Proving Temple's hypothesis for ¹A′, ³A′ and ³A″ in LiHeH⁴⁺ (isosceles triangle with apex angle 120°, R = 1.25 bohr)

Two electrons move in the continuum around fixed nuclei: Li and H are each a distance R from He, at an angle of 120°, where R = 1.25. In atomic units Ĥ = h₁ + h₂ + 1/r₁₂, with h = −∇²/2 − 3/r_Li − 2/r_He − 1/r_H. Energies omit the nuclear repulsion, 2/1.25 + 6/1.25 + 3/2.165 ≈ 7.786. The point group is Cs, with Li at (0.75, 0, 0), He at (−0.46, −0.30, 0) and H at (−1.33, 0.60, 0). In each of the sectors ¹A′ (totally symmetric), ³A′ and ³A″ (transforming like z), the levels are E₀ ≤ E₁ ≤ …, with each multiplet counted once. How much repulsion must a bound on E₁ keep for Temple's inequality to bound E₀?

Bounds are rounded outwards (lower ones and ρ down, upper ones up). Gaps and widths come from the printed numbers, and the gaps are rounded up.

For a normalized ψ of K symmetrized correlated Gaussians, λ = ⟨Ĥ⟩ is an upper bound and r = (Ĥ − λ)ψ is the residual. If λ < ρ ≤ E₁, then (Ĥ − E₀)(Ĥ − ρ) ≥ 0, which gives Temple's E₀ ≥ λ − ‖r‖²/(ρ − λ). Even with half its kinetic energy, h is certified to stay above −12.1. So with T the electrons' kinetic energy and any s > 0, Ĥ + c ≥ (T + s)/2 for c = 24.2 + s/2. Dividing the product by Ĥ + c discounts the residual's short wavelengths, and gives the weighted bound E₀ ≥ λ − μ(ρ + c)/(ρ − λ) for a certified μ ≥ 2⟨r|(T + s)⁻¹|r⟩. Both norms are rounded up far enough to cover the rounding of λ.

The states of h below −0.88 are counted by the eigenvalues above 1 of its Birman–Schwinger kernel. Expanding that in 1950 Sturmians, with a bound on the rest, shows that eigenvalue number 30 is at most 0.964, so there are only 29: 19×a′ + 10×a″. Gaussian orbitals |i⟩ approximate those, and 5×a′ + 2×a″ more, marked °, allow for correlation. Bounds on their residuals prove h ≥ Σ eᵢ|i⟩⟨i| − 0.88(1 − P), where P projects on all 36. These are the main ones used below, with their radius about the centre of charge, their mean inverse distance from each kind of centre (which shows where they sit) and their e:

orbital | √⟨r²⟩ | ⟨1/r_Li⟩ | ⟨1/r_He⟩ | ⟨1/r_H⟩ | e
1a′ | 0.873 | 2.82 | 0.96 | 0.50 | −6.676
2a′ | 0.951 | 1.10 | 2.06 | 0.82 | −4.805
3a′ | 1.43 | 0.75 | 0.87 | 0.90 | −3.089
1a″ | 1.41 | 0.86 | 0.80 | 0.53 | −2.926
4a′ | 1.8 | 0.73 | 0.76 | 0.81 | −2.563
5a′ | 1.9 | 0.85 | 0.58 | 0.60 | −2.348
2a″ | 2.0 | 0.62 | 0.62 | 0.56 | −1.950
3a″ | 2.3 | 0.51 | 0.52 | 0.45 | −1.698
9a′ | 2.9 | 0.44 | 0.47 | 0.42 | −1.547
4a″ | 3.0 | 0.45 | 0.45 | 0.35 | −1.504
11a′ | 3.2 | 0.47 | 0.44 | 0.45 | −1.269
7a″ | 3.9 | 0.35 | 0.35 | 0.32 | −1.092
21a′° | 2.0 | 1.85 | 1.39 | 0.56 | −0.488
11a″° | 2.2 | 1.09 | 0.92 | 0.51 | −0.334
24a′° | 2.5 | 1.07 | 0.96 | 0.62 | −0.135

Without repulsion a configuration has its bare energy, the sum of its e. A state with an electron outside P is only known to lie above −6.676 − 0.88 = −7.556, a ceiling on every bound from these orbitals. Bazley's projection restores part of the repulsion: by Cauchy–Schwarz, 1/r₁₂ is at least the operator that is (Q r₁₂ Q)⁻¹ on a set Q of configurations and 0 elsewhere, so that replacement lowers every level. A bound is set either by an eigenvalue of the matrix inside Q or by something left outside. Q starts from the lowest two configurations. Each later step adds the lowest one outside if that holds the bound down, and otherwise the one that gains most at that step. The first few give a certificate: with their bare energies D on a diagonal and a rounded matrix M ≥ Q r₁₂ Q, completing squares in D + M⁻¹ − x leaves as many negative ones as there are eigenvalues below x. That is done with the exact M⁻¹ and shown rounded, without terms under 0.0005, and rounding M and x can leave it a little below the table's row for the same configurations. The conclusions use each table's last row, and not these short certificates. Each table also shows how far below λ the two bounds on E₀ fall with that ρ, rounded up.

¹A′ has 24·25/2 (a′⊗a′) + 12·13/2 (a″⊗a″) = 378 configurations. With K = 256 (42 s), λ = −11.7951001, ‖r‖² = 0.338, s = 5, c = 26.7 and μ = 5.70×10⁻⁶.

added to Q | its bare energy | ρ set by | ρ | ρ − λ | Temple gap | weighted gap
nothing |  | 1a′ 2a′ | −11.481 | 0.3141001 | 1.08 | 0.0002762
(1a′)² | −6.676 − 6.676 = −13.352 | 1a′ 2a′ | −11.481 | 0.3141001 | 1.08 | 0.0002762
1a′ 2a′ | −6.676 − 4.805 = −11.481 | Q's matrix | −10.571 | 1.2241001 | 0.277 | 0.0000752
1a′ 4a′ | −6.676 − 2.563 = −9.239 | Q's matrix | −10.555 | 1.2401001 | 0.273 | 0.0000743
1a′ 5a′ | −6.676 − 2.348 = −9.024 | Q's matrix | −10.541 | 1.2541001 | 0.270 | 0.0000735
1a′ 21a′° | −6.676 − 0.488 = −7.164 | Q's matrix | −10.533 | 1.2621001 | 0.268 | 0.0000731
1a′ 11a′ | −6.676 − 1.269 = −7.945 | Q's matrix | −10.523 | 1.2721001 | 0.266 | 0.0000725
all 378 |  | Q's matrix | −10.430 | 1.3651001 | 0.248 | 0.0000680

Dropping the repulsion already gives ρ > λ. For the first three, with x = −10.557:

rows of M | rows of M⁻¹, to four decimals | diagonal of D + M⁻¹ − x
0.792  −0.214  0.100 | 1.3289  0.2273  −0.0386 | −1.4661
−0.214  1.205  −0.271 | 0.2273  0.8971  0.1192 | −0.0269
0.100  −0.271  1.849 | −0.0386  0.1192  0.5604 | 1.8784

The quadratic form is about 1.878(v₃ − 0.021v₁ + 0.063v₂)² − 1.467(v₁ − 0.157v₂)² + 0.0015v₂². Outside Q nothing is below 1a′ 3a′ at −9.765, so E₁ ≥ −10.557, against the table's −10.555.

³A′ has 24·23/2 (a′⊗a′) + 12·11/2 (a″⊗a″) = 342 configurations. With K = 256 (44 s), λ = −10.7130402, ‖r‖² = 0.413, s = 5, c = 26.7 and μ = 8.62×10⁻⁶.

added to Q | its bare energy | ρ set by | ρ | ρ − λ | Temple gap | weighted gap
nothing |  | 1a′ 3a′ | −9.765 | 0.9480402 | 0.436 | 0.0001540
1a′ 2a′ | −6.676 − 4.805 = −11.481 | 1a′ 3a′ | −9.765 | 0.9480402 | 0.436 | 0.0001540
1a′ 3a′ | −6.676 − 3.089 = −9.765 | 1a′ 4a′ | −9.239 | 1.4740402 | 0.281 | 0.0001022
1a′ 4a′ | −6.676 − 2.563 = −9.239 | Q's matrix | −9.169 | 1.5440402 | 0.268 | 0.0000979
1a′ 9a′ | −6.676 − 1.547 = −8.223 | Q's matrix | −9.159 | 1.5540402 | 0.266 | 0.0000973
3a′ 4a′ | −3.089 − 2.563 = −5.652 | Q's matrix | −9.155 | 1.5580402 | 0.266 | 0.0000971
1a′ 24a′° | −6.676 − 0.135 = −6.811 | Q's matrix | −9.152 | 1.5610402 | 0.265 | 0.0000969
all 342 |  | Q's matrix | −9.121 | 1.5920402 | 0.260 | 0.0000952

Dropping the repulsion already gives ρ > λ. For the first three, with x = −9.17:

rows of M | rows of M⁻¹, to four decimals | diagonal of D + M⁻¹ − x
1.451  −0.099  0.208 | 0.7017  0.0311  −0.0724 | −1.6093
−0.099  1.683  −0.236 | 0.0311  0.6060  0.0713 | 0.0110
0.208  −0.236  1.914 | −0.0724  0.0713  0.5391 | 0.4701

The quadratic form is about −1.609(v₁ − 0.019v₂ + 0.045v₃)² + 0.473(v₃ + 0.148v₂)² + 0.0013v₂². Outside Q nothing is below 1a′ 5a′ at −9.024, so E₁ ≥ −9.17, against the table's −9.169.

³A″ has 24·12 (a′⊗a″) = 288 configurations. With K = 256 (70 s), λ = −8.871430, ‖r‖² = 0.305, s = 5, c = 26.7 and μ = 2.65×10⁻⁵.

added to Q | its bare energy | ρ set by | ρ | ρ − λ | Temple gap | weighted gap
nothing |  | 1a′ 2a″ | −8.626 | 0.245430 | 1.25 | 0.001952
1a′ 1a″ | −6.676 − 2.926 = −9.602 | 1a′ 2a″ | −8.626 | 0.245430 | 1.25 | 0.001952
1a′ 2a″ | −6.676 − 1.950 = −8.626 | 1a′ 3a″ | −8.374 | 0.497430 | 0.614 | 0.000977
1a′ 3a″ | −6.676 − 1.698 = −8.374 | 1a′ 4a″ | −8.180 | 0.691430 | 0.442 | 0.000710
1a′ 4a″ | −6.676 − 1.504 = −8.180 | Q's matrix | −8.128 | 0.743430 | 0.411 | 0.000663
1a′ 7a″ | −6.676 − 1.092 = −7.768 | Q's matrix | −8.119 | 0.752430 | 0.406 | 0.000655
1a′ 11a″° | −6.676 − 0.334 = −7.010 | Q's matrix | −8.107 | 0.764430 | 0.399 | 0.000645
all 288 |  | Q's matrix | −8.090 | 0.781430 | 0.391 | 0.000632

Dropping the repulsion already gives ρ > λ. For the first three, with x = −8.128:

rows of M | rows of M⁻¹, to four decimals | diagonal of D + M⁻¹ − x
1.533  −0.230  0.031 | 0.6635  0.0737  −0.0072 | −0.8105
−0.230  2.066  −0.056 | 0.0737  0.4925  0.0111 | −0.0055
0.031  −0.056  2.274 | −0.0072  0.0111  0.4401 | 0.1941

The quadratic form is about −0.810(v₁ − 0.091v₂ + 0.009v₃)² + 0.194(v₃ + 0.054v₂)² + 0.0007v₂². Outside Q nothing is below 1a′ 4a″ at −8.180, so E₁ ≥ −8.18.

Below, E₀ is enclosed by λ and the smallest gap. Separate Ritz calculations bound E₁ from above. The width of E₀'s enclosure is given relative to the ionization energy (the ion's ground energy, from a separate trial function, less this level's upper bound: −6.670 + 11.795 = 5.125 for ¹A′, −6.670 + 10.713 = 4.043 for ³A′, −6.670 + 8.871 = 2.201 for ³A″).

sector | leading configurations of E₀ → E₁ (uncertified) | E₀ | width | E₁ | E₁ − E₀
¹A′ | (1a′)² (92%) → 1a′ 2a′ (90%) | [−11.7951681, −11.7951001] | 0.0013% | [−10.43, −10.328] | [1.365, 1.468]
³A′ | 1a′ 2a′ (99%) → 1a′ 3a′ (95%) | [−10.7131354, −10.7130402] | 0.0024% | [−9.121, −9.100] | [1.592, 1.614]
³A″ | 1a′ 1a″ (97%) → 1a′ 2a″ (93%) | [−8.872062, −8.871430] | 0.029% | [−8.09, −8.064] | [0.781, 0.809]

The second Ritz value of ψ's Gaussians, −9.043 in ³A′ and −8.059 in ³A″, is above E₁ and would be a false ρ. The lowest triplet is ³A′, as the same methods give ³A″ ≥ −8.872062.